Partition function of an Ising ferromagnet on a small-world ring

Spins σ = ±1 on sites a to m have H = −ΣJσσ′ over 22 bonds.
J = 1: af, bd, ch, dl, ef, el, fg, gk, hi, jm, kl
J = 2: ab, ah, am, bc, cd, de, gh, ij, lm
J = 3: ei, jk
Bound ln Z at kT = 3.

Bounds are rounded outwards (lower ones down, upper ones up), and the gaps between them come from the printed numbers.

As a trial state, keep only the tree ab, af, ah, am, bc, cd, de, ei, gh, ij, jk, lm. Correlations multiply along it, with t₁ = tanh(1/3) = 0.3215, t₂ = tanh(2/3) = 0.5828 and t₃ = tanh(1) = 0.7616, so the other bonds' J⟨σσ⟩ are: bd via c, t₂²; ch via ba, t₂³; dl via cbam, t₂⁵; ef via dcba, t₁t₂⁴; el via dcbam, t₂⁶; fg via ah, t₁t₂²; gk via habcdeij, t₂⁷t₃²; hi via abcde, t₂⁵t₃; jm via iedcba, t₂⁶t₃; kl via jiedcbam, t₂⁷t₃². Gibbs–Bogoliubov adds (t₂² + t₁t₂² + t₂³ + t₁t₂⁴ + t₂⁵ + t₂⁶ + t₂⁵t₃ + t₂⁶t₃ + 2t₂⁷t₃²)/T to 13 ln 2 + 9 ln cosh(2/3) + ln cosh(1/3) + 2 ln cosh(1), so ln Z ≥ 12.099. Retuning the tree's correlations gives 12.781, with bc moving most, to 0.995.

If a random tree contains each bond with probability ρ, then H is the mean of tree models with couplings J/ρ, and convexity bounds ln Z from above. With the two trees
ab, af, am, bd, ch, ei, el, gk, hi, jk, jm, kl
ah, bc, cd, de, dl, ef, ei, fg, gh, ij, jk, lm
equally likely, ln Z ≤ 13 ln 2 + (9/2) ln cosh(4/3) + (11/2) ln cosh(2/3) + 2 ln cosh(1) ≤ 14.203. Weighting all spanning trees by Π|J| makes ρ = |J| times the effective resistance: it runs from about 0.36 on bd to about 0.77 on jk. The unrounded values give 14.075.

Any n sites can hold Σρ ≤ n − 1, and within that limit the best ρ evens out |J|/ρ. Taking the densest part each time, and then contracting it, gives ei, with Σ|J| = 3 for one tree bond; then jk, with Σ|J| = 3 for one tree bond; then the rest, with Σ|J| = 29 for ten tree bonds. So ln Z ≤ 13 ln 2 + 2 ln cosh(1) + 10 ln cosh(29/30) ≤ 13.965, whatever the signs.

Splitting Z by the relative signs of some spins merges them into one, which feels the sum of their fields. Each line bounds one branch's ln Z with its own best ρ, after any constant ΣJσσ′/T among the merged spins.
b = h: field 4a + 3c + d + 2g + i; 12 ln 2 + ln cosh(4/3) + 8 ln cosh(25/24) + 2 ln cosh(1) ≤ 13.6197
b = −h: field c + d − 2g − i; 12 ln 2 + 2 ln cosh(1) + 7 ln cosh(6/7) + 2 ln cosh(5/6) ≤ 12.1189
b = h = c: field 4a + 3d + 2g + i; 1 + 11 ln 2 + ln cosh(4/3) + 7 ln cosh(22/21) + 2 ln cosh(1) ≤ 13.494
b = h = −c: field 4a − d + 2g + i; −1 + 11 ln 2 + ln cosh(4/3) + 2 ln cosh(1) + 7 ln cosh(20/21) ≤ 10.986
b = −h = c: field 3d − 2g − i; 1/3 + 11 ln 2 + 4 ln cosh(1) + 4 ln cosh(11/12) + 2 ln cosh(5/6) ≤ 11.807
b = −h = −c: field −d − 2g − i; −1/3 + 11 ln 2 + 2 ln cosh(1) + 8 ln cosh(5/6) ≤ 10.665
The table sums Z over these branches and those of further splits, giving each its own retuned tree for the lower bound. The spins are picked greedily for the upper bound, in an untimed search. Gaps are relative to ln Z − 13 ln 2, which by enumeration is 4.149.
spins merged | ln Z ≥ | ln Z ≤ | gap | time
bh | 12.959 | 13.821 | 21% | 0.1 s
bhc | 12.979 | 13.776 | 19% | 0.2 s
bhce | 13.039 | 13.653 | 15% | 0.4 s
bhcef | 13.039 | 13.536 | 12% | 0.7 s
bhcefm | 13.109 | 13.460 | 8.5% | 1 s
bhcefmi | 13.128 | 13.357 | 5.5% | 2 s
bhcefmik | 13.156 | 13.199 | 1.0% | 2 s

Of two rings of 3 bonds, none is frustrated; of three rings of 4 bonds, none is frustrated. Enumeration gives the levels −35 (×2), −29 (×2), −27 (×2), −25 (×14), … and ln Z = 13.160. Bethe's choice ρ = 1 gives 12.346, which the bounds already show to be too low. At other temperatures, without branching, ln Z is bounded as follows.
T | tree ≥ | exact | reweighted ≤
12 | 9.20 | 9.24 | 9.37
6 | 9.78 | 9.95 | 10.38
3/2 | 24.05 | 24.06 | 24.27
3/4 | 47.36 | 47.36 | 47.37